Bounds on the magnetization curve of the spin-1 Heisenberg antiferromagnet on the frustrated bilayer honeycomb lattice, J = (1/5, 1, 1/5)

Spins 1 sit on the infinite frustrated bilayer honeycomb lattice. Its 2D cell has four sites (A1 to A4), and A4(−1,0) is A4 shifted by (−1,0) cells. Each cell's 14 bonds form three symmetry classes:
class 1, J₁ = 1/5: A1–A4, A1–A4(−1,0), A1–A4(0,−1), A2–A3, A2–A3(1,0), A2–A3(0,1) (in a layer, making separate nets)
class 2, J₂ = 1: A1–A3, A2–A4 (rungs, making dimers)
class 3, J₃ = 1/5: A1–A2, A1–A2(−1,0), A1–A2(0,−1), A3–A4, A3–A4(−1,0), A3–A4(0,−1) (diagonals between the layers, making separate nets)
H = Σ J Sᵢ·Sⱼ − h Σ Sᶻᵢ counts each bond once, with ħ = 1. Bound the ground-state energy per site e at every h ≥ 0, and the field h* at which all spins become polarized.

Decimal bounds and ranges are rounded outwards (lower ends down, upper ends up). Gaps come from the rounded bounds.

Let c₁, c₂, c₃ be the mean of ⟨S·S⟩ over each class, and m that of ⟨Sᶻ⟩. Then e = (3/10)c₁ + (1/2)c₂ + (3/10)c₃ − hm. A piece with total spin T has Tᶻ ≤ T, so any rising line under its levels, plotted against T, is an operator inequality in Tᶻ. Averaged over the piece's symmetry copies, it holds for these means in any state. S₁, S₂, … are a piece's spins as listed, and a sum of spins shares its letter with its quantum number.

The bond A1–A4 has levels −2, −1, 1 at T = 0, 1, 2, so c₁ ≥ max[−2, 2m − 2, 4m − 3].
The bond A1–A3 likewise gives c₂ ≥ max[−2, 2m − 2, 4m − 3].
The bond A1–A2 likewise gives c₃ ≥ max[−2, 2m − 2, 4m − 3].
(a) On the tetrahedron {A1, A2, A3, A4}, T = S₁+S₂+S₃+S₄ gives S₁·S₂ + S₁·S₃ + S₁·S₄ + S₂·S₃ + S₂·S₄ + S₃·S₄ = (1/2)T(T+1) − 4. Its lowest level for each T is −4, −3, −1, 2, 6 at T = 0, 1, 2, 3, 4, and Tᶻ averages to 4m. So
  2c₁ + 2c₂ + 2c₃ ≥ max[−4, 4m − 4, 8m − 5, 12m − 7, 16m − 10].

Minimizing e under these, with c₁ ≤ 1, c₂ ≤ 1, c₃ ≤ 1 and |m| ≤ 1, gives a broken line:
h | optimal c₁, c₂, c₃ | optimal m | e ≥
0 to 1 | 1, −2, −1 | 0 | −1
1 to 8/5 | 1, −3/2, −1 | 1/4 | −3/4 − (1/4)h
8/5 to 13/5 | 1, −1, −1/2 | 1/2 | −7/20 − (1/2)h
13/5 to 16/5 | 1, 0, 0 | 3/4 | 3/10 − (3/4)h
above 16/5 | 1, 1, 1 | 1 | 11/10 − h
As e is concave in h, and its slope is at least −1, only the corners need proof, each by a positive combination of the inequalities:
  h = 0: e = (1/5)c₂ + (3/10)(c₁ + c₂ + c₃) ≥ −2/5 − 3/5 = −1
  h = 1: e = (1/5)(c₂ − 2m) + (3/10)(c₁ + c₂ + c₃ − 2m) ≥ −2/5 − 3/5 = −1
  h = 8/5: e = (1/5)(c₂ − 2m) + (3/10)(c₁ + c₂ + c₃ − 4m) ≥ −2/5 − 3/4 = −23/20
  h = 13/5: e = (1/5)(c₂ − 4m) + (3/10)(c₁ + c₂ + c₃ − 6m) ≥ −3/5 − 21/20 = −33/20
  h = 16/5: e = (1/5)(c₂ − 4m) + (3/10)(c₁ + c₂ + c₃ − 8m) ≥ −3/5 − 3/2 = −21/10

Trial states give upper bounds. In the cone state the spins have azimuth 0° at A1, 0° at A2, 180° at A3, 180° at A4 in every cell, and one polar angle θ. So e ≤ −(1/2) sin²θ + (11/10) cos²θ − h cos θ, which is least at cos θ = (5/16)h, up to 1.
State 1 has each class-2 bond at its lowest level with T = Tᶻ = 0: c₁ = 0, c₂ = −2, c₃ = 0 and m = 0, so e ≤ −1.
State 2 has each class-2 bond at its lowest level with T = Tᶻ = 1: c₁ = 1/4, c₂ = −1, c₃ = 1/4 and m = 1/2, so e ≤ −7/20 − (1/2)h.
State 3 has all spins up: c₁ = 1, c₂ = 1, c₃ = 1 and m = 1, so e ≤ 11/10 − h.

The pieces are added one at a time below. Gaps are relative to 1.000, the size of the trial energy at h = 0. The last column is what the inequalities allow once e is at most the trial energy, before that is rounded.
h | e ≥ from bonds | with (a) | e ≤ | gap | m over its saturated value
0 | −2.200 | −1.000 | −1.000 (state 1) | 0% | ≤ 0.00
0.5 | −2.200 | −1.000 | −1.000 (state 1) | 0% | ≤ 0.00
1 | −2.200 | −1.000 | −1.000 (state 1) | 0% | ≤ 0.25
1.5 | −2.200 | −1.125 | −1.100 (state 2) | 2.5% | 0.20 to 0.50
2 | −2.200 | −1.350 | −1.350 (state 2) | 0% | 1/2
2.5 | −2.350 | −1.600 | −1.600 (state 2) | 0% | 1/2
3 | −2.600 | −1.950 | −1.906 (cone) | 4.4% | 0.64 to 0.97

For 0 < h < 1 the lower bound meets state 1, which proves a magnetization plateau at m = 0. For 8/5 < h < 13/5 the lower bound meets state 2, which proves a magnetization plateau at m = 1/2, or 1/2 of saturation. Above h = 16/5 the lower bound equals the polarized state's energy, so h* ≤ 16/5 = 3.2. The cone is lower than that state up to h = 16/5. So h* = 16/5 exactly.